Ground-state energy of a 1:1 mixture of point ions with Z = 1 and 26 in 3 dimensions

Classical point ions of the species P and Q, with charges Z = 1 and 26, fill space in the proportions 1:1. The pair energy is Z_i Z_j/r. A rigid background of charge density −1 neutralizes them, so a formula unit takes the volume 27. Bound E₀, the infimum of the energy per formula unit PQ over all periodic arrangements, with any cell.

Bounds are rounded outwards (lower ones down, upper ones up). Gaps and other differences come from the printed bounds.

Spread each charge over a ball of radius a. That can only lower the repulsions, and the smeared system's field energy is nonnegative. Undoing the self-energy and the change in the background's attraction leaves −3Z²/(5a) − 2πZa²/5 per particle (Onsager, Lieb and Narnhofer). With one radius for all, the best volume is ΣZ²/ΣZ = 677/27, so a = 1.816 and E₀ ≥ −335.58 (bounds use the unrounded a). It's better to let each cover just the background that it neutralizes, which gives −0.9Z²/a:
species | a | bound per particle | number
P | 0.62035 | −1.4508 | 1
Q | 1.8378 | −331.0506 | 1
The sum is E₀ ≥ −332.502.

Neutral crystals can coexist as thick slabs, and their energies add. The table gives Ewald energies per particle. It has the pure crystals and the best compounds tried (overall or for this composition), whose free parameters are tuned within a range.
formula | structure type | if unmixed | change | value, at most
P | bcc | – | – | −1.4442
Q | bcc | – | – | −329.5531
PQ | rock salt | −165.4987 | −0.42 | −165.9220
PQ | NiAs (c/a = 1.63) | −165.4987 | −0.42 | −165.9216
PQ | CsCl | −165.4987 | 2.0 | −163.5459
P₃Q | BiF₃ | −83.4714 | −0.048 | −83.5189
P₃Q | Cr₃Si | −83.4714 | −0.027 | −83.4987
The lowest combination with the right composition is PQ, with E ≤ −331.844. Here PQ is Fm-3m with a = 4.762, P at (0, 0, 0), Q at (1/2, 1/2, 1/2). This state is 0.658 above the better smearing bound. Overlaps account (from unrounded values) for under 0.1% (P–Q) and 25.4% (Q–Q), and field energy for the rest.

More generally, replace each pair energy by a smooth h_ij(r) that is no larger. If the matrix of Fourier transforms ĥ_ij(k) is positive semidefinite, the sum of h over all pairs and self-pairs is a sum of squares over k, so keeping k = 0 alone gives E₀ ≥ [Σ n_i n_j ∫(h_ij − v_ij)/27 − Σ n_i h_ii(0)]/2, where n = 1, 1 and v_ij is the true pair energy. A semidefinite program takes h_ij as a Gaussian-smoothed pair energy plus a polynomial in r² times a Gaussian, and interval arithmetic verifies it. Its dual is the relaxed optimum, a set of neighbour shells (uncertified, and counted only above 0.02 neighbours) that no crystal need have. The uniform balls aren't among these functions, which is why a low degree can do worse. The table has the nearest shell of each kind of pair. Gaps are relative to the size of the upper bound.
method | P around P | Q around P | Q around Q | lower bound | gap | seconds (per Gaussian width)
one radius | – | – | – | −335.58 | 1.1% | –
own radii | – | – | – | −332.502 | 0.20% | –
degree 3 | 6.95 at 1.51 | 6.61 at 2.51 | 14.5 at 3.46 | −333.25 | 0.42% | 0.2
degree 7 | 1.46 at 1.14 | 5.21 at 2.33 | 13.1 at 3.41 | −332.150 | 0.092% | 0.3
degree 15 | 0.52 at 1.12 | 5.28 at 2.31 | 13 at 3.41 | −332.091 | 0.074% | 0.7
degree 25 | 0.41 at 1.11 | 5.29 at 2.31 | 13 at 3.41 | −332.088 | 0.074% | 1.2
So −332.088 ≤ E₀ ≤ −331.844. For comparison, PQ has 12 P around P at 3.37, 6 Q around P at 2.38 and 12 Q around Q at 3.37.

Do the species mix? For one species with Z = 1 at density 1, the same method proves an energy ε of at least −1.448107 per particle. By scaling, a fully separated state, whatever its crystals, has E ≥ Σ n Z^(5/3) ε ≥ −331.886, and the pure crystals above give E ≤ −330.997. No trial state here is below −331.886, so the bounds only show that mixing saves at most 1.091 per formula unit.